Two spins coupled to one boson mode

X and Z are Pauli matrices, a string is a product of them, and a annihilates a boson. Enclose the lowest eigenvalue E₀ of
  (a) H = −Z₁Z₂ − X₁ − 2X₂ + a†a + (a + a†)(Z₁ + Z₂)
  (b) H = Z₁Z₂ − 3X₁ − 3X₂ + 4a†a + (a + a†)(Z₁ + Z₂)
  (c) H = −2Z₁Z₂ − 3X₁ − 3X₂ + 2a†a + (a + a†)(2Z₁ + 2Z₂)
  (d) H = −2Z₁Z₂ − 4X₁ − X₂ + a†a + (a + a†)(Z₁ + Z₂)

Bounds are rounded outwards (lower ones down, upper ones up). Percentages come from the rounded numbers as printed.

(a) A mode of frequency ω that couples to a spin operator Q has ωa†a + (a + a†)Q = ω(a + Q/ω)†(a + Q/ω) − Q²/ω. The first term is nonnegative, and is dropped. Here Q²/ω is
  (Z₁ + Z₂)²/1 = 2 + 2Z₁Z₂, for a
so H ≥ −2 + K, with K = −3Z₁Z₂ − X₁ − 2X₂. On any set of mutually anticommuting strings P, Σ⟨P⟩² ≤ 1, because the operator Σ⟨P⟩P has the mean Σ⟨P⟩² and squares to that same number. These inequalities can be added with weights. The weighted sets
  1 × {Z₁Z₂, X₁}
  2 × {Z₁Z₂, X₂}
add up to 3⟨Z₁Z₂⟩² + ⟨X₁⟩² + 2⟨X₂⟩² ≤ 3. By Cauchy–Schwarz, with each squared coupling divided by its coefficient in that sum,
  ⟨K⟩² ≤ 3·(9/3 + 1 + 4/2) = 18,
so E₀ ≥ −2 − 3√2 ≥ −6.2427.

For an upper bound, give the spins (⟨Z⟩, ⟨X⟩) = (0.96, 0.28), (0.96, 0.28), so that ⟨Q⟩ is 1.92 for a. A coherent state with a = −⟨Q⟩/ω adds −⟨Q⟩²/ω, and ⟨H⟩ = −0.96·0.96 − 0.28 − 2·0.28 − 3.6864 = −5.448.

Hence −6.2427 ≤ E₀ ≤ −5.448, a gap of 15% of the trial energy's depth below the mean over all spin states with no bosons (at 0). Numerically (uncertified) E₀ ≈ −5.5165, so the lower bound has 91% of the slack.

(b) Here Q²/ω is
  (Z₁ + Z₂)²/4 = 1/2 + (1/2)Z₁Z₂, for a
so H ≥ −1/2 + K, with K = (1/2)Z₁Z₂ − 3X₁ − 3X₂. The weighted sets
  1 × {Z₁Z₂, X₁}
  1 × {Z₁Z₂, X₂}
add up to 2⟨Z₁Z₂⟩² + ⟨X₁⟩² + ⟨X₂⟩² ≤ 2. By Cauchy–Schwarz,
  ⟨K⟩² ≤ 2·((1/4)/2 + 9 + 9) = 145/4,
so E₀ ≥ −1/2 − √145/2 ≥ −6.5208.

For an upper bound, give the spins (⟨Z⟩, ⟨X⟩) = (0, 1), (0, 1), so that ⟨Q⟩ is 0 for a. Then ⟨H⟩ = −3 − 3 = −6.

Hence −6.5208 ≤ E₀ ≤ −6, a gap of 8.7% of the trial energy's depth below the mean over all spin states with no bosons (at 0). Numerically E₀ ≈ −6.2437, so the lower bound has 53% of the slack.

(c) Here Q²/ω is
  (2Z₁ + 2Z₂)²/2 = 4 + 4Z₁Z₂, for a
so H ≥ −4 + K, with K = −6Z₁Z₂ − 3X₁ − 3X₂. The weighted sets
  1 × {Z₁Z₂, X₁}
  1 × {Z₁Z₂, X₂}
add up to 2⟨Z₁Z₂⟩² + ⟨X₁⟩² + ⟨X₂⟩² ≤ 2. By Cauchy–Schwarz,
  ⟨K⟩² ≤ 2·(36/2 + 9 + 9) = 72,
so E₀ ≥ −4 − 6√2 ≥ −12.4853.

For an upper bound, give the spins (⟨Z⟩, ⟨X⟩) = (0.96, 0.28), (0.96, 0.28), so that ⟨Q⟩ is 3.84 for a. Then ⟨H⟩ = −2·0.96·0.96 − 3·0.28 − 3·0.28 − 0.5·14.7456 = −10.896.

Hence −12.4853 ≤ E₀ ≤ −10.896, a gap of 15% of the trial energy's depth below the mean over all spin states with no bosons (at 0). Numerically E₀ ≈ −10.9431, so the lower bound has 97% of the slack.

(d) Here Q²/ω is
  (Z₁ + Z₂)²/1 = 2 + 2Z₁Z₂, for a
so H ≥ −2 + K, with K = −4Z₁Z₂ − 4X₁ − X₂. The weighted sets
  4 × {Z₁Z₂, X₁}
  1 × {Z₁Z₂, X₂}
add up to 5⟨Z₁Z₂⟩² + 4⟨X₁⟩² + ⟨X₂⟩² ≤ 5. By Cauchy–Schwarz,
  ⟨K⟩² ≤ 5·(16/5 + 16/4 + 1) = 41,
so E₀ ≥ −2 − √41 ≥ −8.4032.

For an upper bound, give the spins (⟨Z⟩, ⟨X⟩) = (−0.8, 0.6), (−0.96, 0.28), so that ⟨Q⟩ is −1.76 for a. Then ⟨H⟩ = −2·(−0.8)·(−0.96) − 4·0.6 − 0.28 − 3.0976 = −7.3136.

Hence −8.4032 ≤ E₀ ≤ −7.3136, a gap of 15% of the trial energy's depth below the mean over all spin states with no bosons (at 0). Numerically E₀ ≈ −7.3741, so the lower bound has 94% of the slack.